Weighted clusters for the spin-1 bilinear-biquadratic model on the bilayer kagome lattice, J = (1, 0.3), b = 0.5

Spins 1 sit on the infinite bilayer kagome lattice. Its 2D cell has six sites (A1 to A6), and A2(0,1) is A2 shifted by (0,1) cells. Each cell's 15 bonds form two symmetry classes:
class 1, J₁ = 1: A1–A2, A1–A2(0,1), A1–A3, A1–A3(−1,1), A2–A3, A2–A3(−1,0), A4–A5, A4–A5(−1,1), A4–A6, A4–A6(0,1), A5–A6, A5–A6(1,0) (in a layer, making separate nets)
class 2, J₂ = 0.3: A1–A4, A2–A6, A3–A5 (rungs, making dimers)
H = Σ J [Sᵢ·Sⱼ + b (Sᵢ·Sⱼ)²] counts each bond once, with b = 0.5 and ħ = 1. Bound the ground-state energy per site, e.

Bounds are rounded outwards (lower ones down, upper ones up). Unless stated otherwise, gaps and percentages come from the printed numbers.

Let c₁, c₂ be the means of ⟨S·S⟩ over each class and q₁, q₂ those of ⟨(S·S)²⟩ over each class. Then e = 2c₁ + 0.15 c₂ + q₁ + 0.075 q₂. One bond has S·S = −2, −1, 1 at total spin 0, 1, 2, with levels 0, −0.5, 1.5 in class 1; 0, −0.15, 0.45 in class 2. Term by term, e ≥ −2 × 0.5 − (1/2) × 0.15 = −1.0750.

Any state bounds e from above. These repeat a unit along the given cell vectors, perhaps with commuting or disjoint gates on top, so that interval arithmetic can evaluate them on the infinite lattice.
optimized unit | repeated by | e ≤
six unentangled spins | (1,0) (0,1) | 0.5336
two 9-site and one 6-site cluster | (2,−2) (1,1) | 0.2080
two 9-site and one 6-site cluster joined by eight 3-site gates | (2,−2) (1,1) | 0.1277

For Anderson's cluster bound, spread one cell's total couplings, 12 for c₁, 0.9 for c₂, 6 for q₁ and 0.45 for q₂, over the matching terms in a cluster, to make an operator W. Averaged over its symmetry copies, ⟨W⟩ = 6e in the ground state, so e ≥ λ/6 for its lowest eigenvalue λ. The weights can be tuned, and other terms added with weights that cancel over equivalent places, since neither changes that average. These are six of 29 clusters tried with tuned weights, each the best trade-off of bound and simplicity in its size range, except IV, picked as a weaker contrast:
I, a class-1 triangle with one of its nine neighbours: A1, A2, A3, A6
II, A1 with four of its five neighbours: A1, A2, A3, A2(0,1), A4
III, A1 with its five neighbours: A1, A4, A2, A3, A2(0,1), A3(−1,1)
IV, a class-1 triangle with three of its nine neighbours: A1, A2, A3, A4, A5, A6
V, a class-1 triangle with five of its nine neighbours: A1, A2, A3, A6, A4, A5, A1(0,−1), A3(−1,0)
VI, a class-1 triangle with seven of its nine neighbours: A1, A2, A3, A6, A4, A5, A1(1,−1), A3(−1,1), A2(1,0), A2(0,1)

The table has certified lower bounds on e, with the number of free weights in brackets. The gap is from a row's best bound to the best trial state's energy, relative to 1.3056, that state's depth below the infinite-temperature energy 43/30.
cluster | sites | bonds by class | equal weights | tuned weights | added pair terms | added four-site terms | gap | seconds
I | 4 | 3+1 | −0.9145 | −0.9075 (2) | none free | none free | 79% | <0.1
II | 5 | 4+1 | −0.5614 | −0.3484 (6) | −0.3420 (10) | −0.3388 (13) | 36% | 0.1
III | 6 | 6+1 | −0.4118 | −0.1286 (2) | none free | none free | 20% | 0.2
IV | 6 | 6+3 | −0.9071 | none free | none free | none free | 79% | <0.1
V | 8 | 9+3 | −0.5445 | −0.1283 (12) | −0.1144 (18) | −0.1073 (51) | 18% | 3
VI | 10 | 12+3 | −0.4709 | −0.1044 (14) | −0.0948 (30) | not run | 17% | 35
On VI, tuned weights close 61% of the gap from −0.4709 and added pair terms 1.6%. The 5 sites of II beat the 6 of IV by 0.5683.

Number the sites of VI from 1 to 10. Each row's terms share its weight evenly.
for | terms | equal weight | mean in a ground state of that W | tuned weight
c₁ | 1–2, 2–3 | 2 | −0.642 | 2.9912
c₁ | 1–3 | 1 | −0.341 | 3.1955
c₁ | 1–8, 3–7 | 2 | −0.874 | 2.8341
c₁ | 1–10, 3–9 | 2 | −0.874 | 2.8387
c₁ | 4–5, 4–6 | 2 | −0.987 | 0.0409
c₁ | 5–6 | 1 | −0.994 | 0.0262
c₁ | 7–9, 8–10 | 2 | −1.000 | 0.0734
c₂ | 1–5, 3–6 | 0.6 | −0.195 | 0.9093
c₂ | 2–4 | 0.3 | −0.307 | −0.0093
q₁ | 1–2, 2–3 | 1 | 1.372 | 0.8564
q₁ | 1–3 | 0.5 | 1.339 | 1.7467
q₁ | 1–8, 3–7 | 1 | 1.131 | 1.8844
q₁ | 1–10, 3–9 | 1 | 1.131 | 1.8852
q₁ | 4–5, 4–6 | 1 | 1.022 | 0.0133
q₁ | 5–6 | 0.5 | 1.011 | 0.0012
q₁ | 7–9, 8–10 | 1 | 1.000 | −0.3872
q₂ | 1–5, 3–6 | 0.3 | 1.406 | 0.4287
q₂ | 2–4 | 0.15 | 1.447 | 0.0213
Equal weights let c₁ be −1.000 on 7–9 but −0.341 on the equivalent 1–3. Tuning gives these two terms the weights 0.037 and 3.2, and both means become −0.710 in a mixture of the tuned W's lowest states. For total Sᶻ = 1, 2, 3, 4, 5, W's lowest levels are −0.6264, −0.6264, −0.6264, −0.6047, −0.5773, and no other sector goes below the least of them. With these rounded weights, interval Cholesky factorization proves W ≥ −0.6264, so e ≥ −0.1044.

That optimum still tells apart operators that the lattice makes equivalent. Added terms equalize the sets (a), (b) and (c) in turn, each the best of up to four tried, using six of the 16 further free weights.
set | added terms | mean just before its turn | weight
(a) | S·S on 1–4, 3–4 | 0.148 | −0.4139
(a) | S·S on 1–6, 3–5 | 0.190 | 0.0768
(a) | S·S on 2–5, 2–6 | 0.337 | 0.1007
(a) | S·S on 5–8, 6–7 | 0.348 | 0.1213
(a) | S·S on 5–10, 6–9 | 0.348 | 0.1151
(b) | S·S on 1–7, 3–8 | 0.236 | 0.0633
(b) | S·S on 2–9, 2–10 | 0.185 | −0.0633
(c) | (S·S)² on 1–7, 3–8 | 1.287 | 0.0673
(c) | (S·S)² on 2–9, 2–10 | 1.256 | −0.0673
The 18 earlier weights are now 3.0987, 3.0823, 2.8134, 2.9204, 0.0072, 0.0116, 0.0664, 1.0126, −0.1126, 1.0889, 1.6472, 1.7477, 1.8745, 0.0065, 0.0024, −0.3672, 0.4278, 0.0222. With this rounding, W ≥ −0.5721, so e ≥ −0.0954, a gain of 0.009. With unrounded weights, the three steps bring 95%, 3% and 2% of the gain. The table's −0.0948 comes from a separate certificate, with all 30 free weights tuned to seven decimals.

The best lower bound is the table's entry for VI with added pair terms, whose certificate isn't printed. So −0.0948 ≤ e ≤ 0.1277, which is 0.4059 to 0.6284 below the unentangled state's 0.5336.
uncertified mean | optimum of cluster VI | best trial state | difference × coefficient in e
c₁ | −0.7075 | −0.6325 | 0.1500
c₂ | −0.3810 | −0.4775 | −0.0145
q₁ | 1.2669 | 1.3423 | 0.0754
q₂ | 1.4727 | 1.6275 | 0.0116
The last column adds up to 0.2225, which is cluster VI's gap.

Retuning cluster V, without added terms, at other values of b gives these bounds, beside its uncertified means:
b | e ≥ | c₁ | c₂ | q₁ | q₂
−0.1 | −1.9850 | −0.73 | −0.95 | 1.72 | 1.98
0.1 | −1.3101 | −0.75 | −0.79 | 1.45 | 1.82
0.3 | −0.6976 | −0.74 | −0.65 | 1.34 | 1.69
0.7 | 0.4105 | −0.68 | −0.42 | 1.19 | 1.49
0.9 | 0.9242 | −0.65 | −0.33 | 1.16 | 1.42
1.3 | 1.8696 | −0.55 | −0.02 | 1.06 | 1.10
Used as a trial state at another b, the original ground state has energy e + (2q₁ + 0.15 q₂)(b − 0.5), which can't be below that row's bound. Since e ≤ 0.1277, b = 1.3 gives 2q₁ + 0.15 q₂ ≥ (1.8696 − 0.1277)/0.8 ≥ 2.177 and b = −0.1 gives 2q₁ + 0.15 q₂ ≤ (−1.9850 − 0.1277)/(−0.6) ≤ 3.522.